Is Seidl's plan optimal for five particles with a Lorentzian repulsion?

On a continuous line, the unit cells from x = 0 to 10 have constant densities ρ = A 0.2, B 0.4, C 0.5, D 0.7, E 0.7, F 0.7, G 0.7, H 0.5, J 0.4, K 0.2. Pairs at distance d repel with w = 9/(d² + 9). V is the least mean repulsion of any plan, a joint distribution of the 5 positions with density ρ.

Bounds on V are rounded outwards (lower ones down, upper ones up), and percentages come from the printed numbers. Numbers after “at least” are rounded down, and those after “within” up, as is the constant κ.

With ∫xρ = 25 and ∫x²ρ ≈ 153.067, the mean d² of a pair is at most (1/2)(153.067 − 625/5) ≈ 14.03, which would need a fixed centre of mass. As w is falling and convex in d², V ≥ 3.907.

The running totals of ρ are 0.2, 0.6, 1.1, 1.8, 2.5, 3.2, 3.9, 4.4, 4.8, 5. Seidl's plan puts particles where they reach t, t + 1, t + 2, t + 3 and t + 4, for t uniform in (0, 1), moving linearly through
t | positions | repulsion, at the unrounded positions
0 | 0, 2.8, 4.29, 5.71, 7.2 | 4.995
0.1 | 0.5, 3, 4.43, 5.86, 7.4 | 5.124
0.2 | 1, 3.14, 4.57, 6, 7.6 | 5.252
0.4 | 1.5, 3.43, 4.86, 6.29, 8 | 5.296
0.5 | 1.75, 3.57, 5, 6.43, 8.25 | 5.294
0.6 | 2, 3.71, 5.14, 6.57, 8.5 | 5.296
0.8 | 2.4, 4, 5.43, 6.86, 9 | 5.252
0.9 | 2.6, 4.14, 5.57, 7, 9.5 | 5.124
1 | 2.8, 4.29, 5.71, 7.2, 10 | 4.995
Integrating over t gives V ≤ 5.2173. The plan would be optimal if w were convex in d, but w is concave below d ≈ 1.73. The tangent at d = 3 stays under w down to 0, and using it on that stretch makes w convex and gives V ≥ 5.0477. The two differ because neighbours come within 1.43.

A plan on cell centres becomes a continuous one, with the same distances, when all particles slide together across their cells. This one gives V ≤ 5.253:
probability | cells | d | repulsion, rounded
0.2 | ADEGH | 3, 4, 6, 7, 1, 3, 4, 2, 3, 1 | 5.0675
0.1 | BDEGH | 2, 3, 5, 6, 1, 3, 4, 2, 3, 1 | 5.5093
0.1 | BDFFJ | 2, 4, 4, 7, 2, 2, 5, 0, 3, 3 | 5.2168
0.1 | BEEGJ | 3, 3, 5, 7, 0, 2, 4, 2, 4, 2 | 5.2168
0.1 | BEEHH | 3, 3, 6, 6, 0, 3, 3, 3, 3, 0 | 5.4000
0.1 | CCFFJ | 0, 3, 3, 6, 3, 3, 6, 0, 3, 3 | 5.4000
0.1 | CDFGJ | 1, 3, 4, 6, 2, 3, 5, 1, 3, 2 | 5.5093
0.2 | CDFGK | 1, 3, 4, 7, 2, 3, 6, 1, 4, 3 | 5.0675

For a lower bound, take any plan and round each coordinate up or down at random, independently and without bias, to a mesh of spacing h. That adds a variance of h²/6 on average, so if w″ ≤ κ the repulsion rises by at most κh²/6 for each pair, or 5κh²/3 in all. Here w″ peaks at d² = 9, and κ = 0.0556 suffices. Whatever the plan, each cell's weight goes equally to its ends, giving node occupations m. So for any potential u on the nodes, the rounded plan costs at least the mesh bound, Σmu + min(repulsion − Σu), minimized over all their configurations. For h = 1, with an optimal u rounded:
x = 0, 1, 2, 3, 4, 5, 6, 7, 8, 9, 10: m = 0.1, 0.3, 0.45, 0.6, 0.7, 0.7, 0.7, 0.6, 0.45, 0.3, 0.1; u = 0, 0.384, 0.872, 1.343, 1.63, 1.723, 1.63, 1.343, 0.872, 0.384, 0
Rounded down, Σmu is 6.1149 and the minimum is −0.9307, with particles at 0, 3, 5, 6 and 8.

Finer meshes, with upper bounds from sliding plans across cells of side h (the best of which stands for V in gap/V), give
h | nodes | mesh bound | 5κh²/3, rounded up | V ≥ | V ≤ | gap/V | time
1 | 11 | 5.184 | 0.093 | 5.091 | 5.253 | 3.1% | 0.03 s
1/2 | 21 | 5.202 | 0.024 | 5.178 | 5.219 | 0.79% | 0.1 s
1/4 | 41 | 5.2065 | 0.0058 | 5.2007 | 5.2108 | 0.19% | 2 s

In the finest mesh plan, particles can coincide, and the centre of mass has variance 0.16, against 0.30 in Seidl's. A particle's mean distance to its nearest neighbour, by its cell, is (uncertified)
cell | A | B | C | D | E | F | G | H | J | K
Seidl's plan | 2.49 | 1.93 | 1.57 | 1.43 | 1.43 | 1.43 | 1.43 | 1.57 | 1.93 | 2.49
mesh plan | 2.70 | 2.25 | 0.97 | 1.37 | 0.84 | 0.84 | 1.37 | 0.97 | 2.25 | 2.70

The best of these bounds are 5.2007 ≤ V ≤ 5.2108, so Seidl's plan is too high by at least 0.12%. Changing the range in w = s/(d² + s), and taking the better of the mesh h = 1/4 and the bounds from Seidl's plan:
s | V ≥ | V ≤ | Seidl's plan | which is
1 | 1.4930 | 1.4931 | 1.4931 | optimal, as the tangent at d = 1 leaves w unchanged at all its distances
4 | 3.6219 | 3.6320 | 3.6320 | within 0.28%, but not proved optimal
25 | 7.0880 | 7.0942 | 7.1370 | too high by at least 0.60%
81 | 8.6912 | 8.6946 | 8.7333 | too high by at least 0.44%